Bound states of a waveguide junction with three leads

· · · · A →
· · B C D ·
· · · E F ·
· G H I J K
← L · M · ↓

The lettered columns are 1, 3, 1, 1 and 1 wide, and the rows, from the top, 1, 1, 1, 1 and 2 high. Each arrow continues its row or column to infinity. With hard walls, bound the eigenvalues λₙ of −∇² below the continuum.

Bounds are rounded outwards (lower ones down, upper ones up).

The leads are 1 and 2 wide, so the continuum's edge is π²/4 = 2.467401. Cutting off the leads and separating these pieces, with Neumann conditions on all sides that aren't entirely wall, can only lower any level that lies below the edge:

piece | size | hard on | levels/π²
A | 1×1 | left, top | too high: (1/2)² + (1/2)² = 1/2
BC, GH | 4×1 | left, top | too high: (1/8)² + (1/2)² = 17/64
DF | 1×2 | right | too high: (1/2)² + 0 = 1/4
E | 1×1 | left | too high: (1/2)² + 0 = 1/4
IJK | 3×1 | right | (1/6)² + 0 = 1/36; too high: (1/2)² + 0 = 1/4
L | 1×2 | right, bottom | too high: (1/2)² + (1/4)² = 5/16
M | 1×2 | left, right, bottom | too high: 1 + (1/4)² = 17/16

With one value below 1/4, at most one level lies there. Hard walls around CDEFIJ give 13/36, too high to show binding.

Hersch's method gives each shared border its own number p, and adds p∫ψ² over that border to the energy on one side and −p∫ψ² on the other, which changes nothing in total. Each rectangle then separates into intervals with these Robin coefficients at their ends (∞ at walls, 0 at leads), and the lettered part's energy is at least the lowest rectangle's level. The table gives each interval's two coefficients and its ground state, with rounded constants and coordinates measured within the rectangle, and adds up the exact levels, each rounded down.

cell | x ends: ground state | y ends: ground state | level ≥
A | (∞, 0): sin(πx/2) | (−0.8, ∞): sin(0.759(1−y)) | 2.467 + 0.576 = 3.043
B | (∞, −2.6): sinh(2.60x) | (∞, ∞): sin(πy) | −6.760 + 9.869 = 3.109
C | (2.6, −0.3): sin(0.916x + 0.34) | (−0.2, ∞): sin(1.43(1−y)) | 0.838 + 2.050 = 2.888
D | (0.3, ∞): sin(1.74(1−x)) | (−0.5, 0.8): sinh(0.302(1−y) + 0.40) | 3.032 − 0.091 = 2.941
E | (∞, 0): sin(πx/2) | (0.2, 0.2): cos(0.622y − 0.31) | 2.467 + 0.387 = 2.854
F | (0, ∞): cos(πx/2) | (−0.1, 0.5): cos(0.555y + 0.18) | 2.467 + 0.308 = 2.775
G | (∞, −1): x | (0.2, ∞): sin(1.69(1−y)) | 2.851
H | (1, −2.6): cosh(2.60x + 0.41) | (∞, ∞): sin(πy) | −6.761 + 9.869 = 3.108
I | (2.6, 0.3): sin(1.32x + 0.47) | (2.6, −0.2): sin(1.01y + 0.37) | 1.750 + 1.010 = 2.760
J | (−0.3, 0.8): sin(0.472(1−x) + 0.53) | (∞, 0.1): sin(1.63y) | 0.222 + 2.663 = 2.885
K | (−0.8, ∞): sin(0.759(1−x)) | (0, ∞): cos(πy/2) | 0.576 + 2.467 = 3.043
L | (0, ∞): cos(πx/2) | (∞, −0.2): sin(0.632y) | 2.467 + 0.399 = 2.866
M | (∞, ∞): sin(πx) | (∞, −2.6): sinh(2.60y) | 9.869 − 6.760 = 3.109

The lowest is 2.760, which clears the edge.

Cut each lead off. A hard wall at the cut raises the levels. A Robin wall with the coefficient κ = √(t − ε), where t is that lead's threshold, can only lower any level that lies below the energy ε. With ε at the edge, finite elements (Lehmann–Goerisch from below, Ritz from above) bracket the count:

lead kept, in widths | Robin levels ≥ | hard levels ≤ | count | time
0 | 3.171 | 3.180 | 0 | 0.4 s
1/2 | 3.009 | 3.174 | 0 | 0.3 s
3/2 | 2.611 | 3.046 | 0 | 0.4 s

So no level lies below the edge.